Ground state of a quantum tree with four Dirichlet ends

The wires are AB, AD, BC, CE, CF, FG, FH, AO, BO, DO, DO of length 1. On each, the Hamiltonian is −d²/dx². At an end marked O, ψ = 0. At the vertices A to H, ψ is continuous and its outgoing slopes add up to zero. Bound the lowest level λ₁.

Bounds are rounded outwards (lower ones down, upper ones up), and the tabulated energies are rounded up. Gaps come from the printed bounds.

The total length is 11, and cutting BC, CE, CF, FG or FH would isolate a part from O, so rearrangement onto an interval with one free end gives λ₁ ≥ π²/484 ≥ 0.0203.

The torsion function w solves −w″ = 1. Its vertex values, named after the vertices, obey Σ(own − neighbour's)/ℓ = Σℓ/2, summed over a vertex's wires, of lengths ℓ:

6A − 2B − 2D = 3
−2A + 6B − 2C = 3
−2B + 6C − 2E − 2F = 3
−2A + 6D = 3
−2C + 2E = 1
−2C + 6F − 2G − 2H = 3
−2F + 2G = 1
−2F + 2H = 1

So (A, B, C, D, E, F, G, H) = (60, 108, 225, 33, 238, 290, 303, 303)/26.

wire | ℓ | w, with x from the first end | maximum | ∫w | ∫w²
AB | 1 | 30/13 + 61x/26 − x²/2 | 54/13 at B | 3.31 | 11.27
AD | 1 | 30/13 − 7x/13 − x²/2 | 30/13 at A | 73/39 | 3.59
BC | 1 | 54/13 + 5x − x²/2 | 225/26 at C | 253/39 | 43.77
CE | 1 | 225/26 + x − x²/2 | 119/13 at E | 8.99 | 80.79
CF | 1 | 225/26 + 3x − x²/2 | 145/13 at F | 9.99 | 100.27
FG | 1 | 145/13 + x − x²/2 | 303/26 at G | 448/39 | 131.98
FH | 1 | 145/13 + x − x²/2 | 303/26 at H | 448/39 | 131.98
AO | 1 | 30/13 − 47x/26 − x²/2 | 30/13 at A | 1.24 | 1.98
BO | 1 | 54/13 − 95x/26 − x²/2 | 54/13 at B | 2.16 | 6.11
DO | 1 | 33/26 − 10x/13 − x²/2 | 33/26 at D | 28/39 | 0.65
DO | 1 | 33/26 − 10x/13 − x²/2 | 33/26 at D | 28/39 | 0.65

For a positive function, the least value of −w″/w is a lower bound (Barta), so λ₁ ≥ 1/max w ≥ 0.08580. As a trial state, w gives λ₁ ≤ ∫w/∫w² ≈ 58.46/513.0, at most 0.1140.

A bound on λ₂ comes from the trace of the Green function. Between vertices it is the inverse R of the conductance matrix, and 13R has the lower triangle

A: 6
B: 3 8
C: 3 8 21
D: 2 1 1 5
E: 3 8 21 1 34
F: 3 8 21 1 21 34
G: 3 8 21 1 21 34 47
H: 3 8 21 1 21 34 34 47

Setting ψ = 0 at all vertices lowers no level, and reduces Σ1/λₙ by T = Σℓ(Rᵤᵤ + Rᵤᵥ + Rᵥᵥ)/3 = (17 + 13 + 37 + 76 + 76 + 115 + 115 + 6 + 8 + 5 + 5)/39 = 473/39. It leaves the lowest levels π² and π². So 1/λ₁ ≤ T + 1/π², or λ₁ ≥ 0.08176, and 1/λ₂ ≤ T + 2/π² − 1/0.1140, or λ₂ ≥ 0.28.

With more digits, the energy of w is 58.455/513.03 ≈ 0.11394, and its variance is 11/513.03 − 0.11394² ≈ 0.008459. Temple's bound is 0.11394 − 0.008459/(0.28 − 0.11394), so λ₁ ≥ 0.0630, no better than Barta's 0.08580. Each further step solves −v″ = w and replaces w by v. The table gives its energy and variance, and Temple's bound both with λ₂ ≥ 0.28 and with λ₂ ≥ 0.825, which an exact count of levels proves.

step | upper | variance | lower, with 0.28 | with 0.825 | smaller gap/upper | time so far
1 | 0.11395 | 0.00846 | 0.0630 | 0.1020 | 10% | <1 ms
2 | 0.107509 | 6.5×10⁻⁵ | 0.107132 | 0.107418 | 0.085% | 2 ms
3 | 0.10743363 | 8.4×10⁻⁷ | 0.1074287 | 0.1074324 | 0.0011% | 4 ms
4 | 0.1074325701 | 1.25×10⁻⁸ | 0.107432497 | 0.107432552 | 1.7×10⁻⁵% | 6 ms